A moment bootstrap for the spinless t–V model on the Union Jack lattice at n = 1/2

Spinless fermions move on an infinite two-dimensional lattice with sites A and B in each cell. Each cell's bonds, with the far end's cell offset in brackets, are of two types:
  α (half-diagonals): A–B, B–A(1,0), B–A(0,1), B–A(1,1)
  β (sides): A–A(1,0), A–A(0,1)
Coordination numbers are 8 for A, and 4 for B.

  H = Σ_bonds [−t T_ij + V q_i q_j],

with T_ij = c†_i c_j + h.c. and q_i = n_i − ½. Here t = 1 and V = 2. There are n = 1/2 fermions per site, or 1 per cell, and e is the ground-state energy per site. Which families of operators raise the lower bound on e most?

Bounds on e are rounded outwards (lower ones down, upper ones up), and a tiny safety margin can shift even round values. Gaps and percentages come from the rounded bounds.

For any operators O_a, the matrix ⟨O_a† O_b⟩ is positive semidefinite. The expectation values (moments) of a ground state averaged over the symmetries of H obey this. So the least energy of all symmetric moments that do, and that have the given density, is a lower bound, which a sum of squares certifies. Sites are named by position, so B10 is site B of cell (1,0). The equations of motion
  [c(A11), H] = −[c(B00) + c(A01) + c(B01) + c(A10) + c(B10) + c(B11) + c(A12) + c(A21)] + 2 [q(B00) + q(A01) + q(B01) + q(A10) + q(B10) + q(B11) + q(A12) + q(A21)] c(A11),
  [c(B00), H] = −[c(A00) + c(A01) + c(A10) + c(A11)] + 2 [q(A00) + q(A01) + q(A10) + q(A11)] c(B00)
suggest which O to try.

Positive density matrices on single bonds, kept throughout, give e ≥ −4.5001. At that optimum the amplitudes g = ⟨c†_i c_j⟩ around site A have Σg² = 8 × 0.500² ≈ 2.000, above Pauli's limit ⟨n⟩(1 − ⟨n⟩) = 0.500 × 0.500 ≈ 0.250. Operators are taken from windows: those of radius 0 to 4, counted in bonds, around the site A00 hold 1, 9, 25, 49 and 81 sites. Taking as O every c_i and c†_i in the largest window gives −2.4754. With windows of radius 0, 1, 2, 3 and 4 this bound is −4.5001, −2.6181, −2.5036, −2.4812 and −2.4754.

Upper bounds come from trial states. Uncorrelated sites, filled at random, have energy 0. A Hartree–Fock state with about equal densities on equivalent sites gives e ≤ −1.1989. Separate strips holding 13/15 of the bonds, in matrix-product states of bond dimension 50, give e ≤ −1.1492. A gap is the distance from a lower bound to −1.1989, relative to the energy 1.1989 gained over the uncorrelated sites.

Each round now tries every remaining family and keeps the best. One-site operators fill the window of radius 2, and the others that of radius 1, which has 16 bonds. Here a pair i, j is a bond; a triple i, j, k is any three connected sites; l is two bonds from i. Adjoints are included. The 6-site ρ is the density matrix of the sites A00 B00 A01 B01 A10 A11. A ground state also has ⟨[H, O]⟩ = 0, which is tried for number-conserving O of low degree whose equation needs no new moments. Trials above a size limit were skipped. Each entry is the rise of the rounded lower bound, in percent of the distance 1.2765 from −2.4754 to the upper bound, and 0 stands for anything under 0.05.
family | new moments at first | round 1 | round 2 | round 3
{n_i, c†_i c_j} | 74 | 76.8 | 2.0 | 0
c_i c_j | 18 | 61.0 | 0 | 0
q_i c_j | 212 | 85.6 | kept | kept
q_i q_j | 15 | 77.2 | 0 | 0
c†_i c_j c_k | 1005 | 0 | 5.0 | kept
q_i q_j c_k | 1125 | 85.2 | 4.7 | not tried
c_i c_j c_k | 174 | 77.2 | 0.4 | 0
q_i c_l | 388 | 29.0 | 4.9 | not tried
6-site ρ | 204 | 83.2 | 3.8 | 0.7
⟨[H, O]⟩ = 0 | 0 | no equations | 0.1 | 0
Once q_i c_j is in, the gain from c†_i c_j c_k grows from 0% to 5.0%. Most of what q_i q_j c_k offered in round 1 is also supplied by q_i c_j. Most of what 6-site ρ offered in round 1 is also supplied by q_i c_j.

In the ladder each row adds to those above it. The last columns are some uncertified means at one optimum. Sums and limits use their unrounded values.
added | moments | largest matrix | seconds for this solve alone | lower bound | gap | T_ij on α | q_i q_j on α | T_ij on β | q_i q_j on β | Σg² | Pauli's limit
bonds only | 6 | 2 | <0.1 | −4.5001 | 275% | 1.000 | −0.250 | 1.000 | −0.250 | 2.000 | 0.250
c_i | 71 | 81 | 0.3 | −2.4754 | 106% | 0.368 | −0.250 | 0.239 | −0.250 | 0.193 | 0.250
q_i c_j | 283 | 113 | 0.7 | −1.3829 | 15% | 0.345 | −0.097 | 0.214 | −0.044 | 0.165 | 0.247
c†_i c_j c_k | 1311 | 221 | 10 | −1.3188 | 10% | 0.345 | −0.088 | 0.217 | −0.030 | 0.166 | 0.244
6-site ρ | 1433 | 221 | 11 | −1.3101 | 9.3% | 0.348 | −0.085 | 0.221 | −0.028 | 0.170 | 0.243

From the bound −1.3101 after round 3, leaving out c_i costs 0.1174; q_i c_j costs 0.0822; c†_i c_j c_k costs 0.0245; 6-site ρ costs 0.0087.

The gap 0.1112 of the best bound splits among the terms of H by the difference of their uncertified means:
term | coefficient per site | mean in the bound | in the best trial state | part of the gap
T_ij on α bonds | −2 | 0.34760 | 0.36867 | −0.042
q_i q_j on α bonds | 4 | −0.08480 | −0.08118 | 0.014
T_ij on β bonds | −1 | 0.22064 | 0.20936 | 0.011
q_i q_j on β bonds | 2 | −0.02752 | 0.03624 | 0.128

Result: −1.3101 ≤ e ≤ −1.1989, a gap of 9.3%.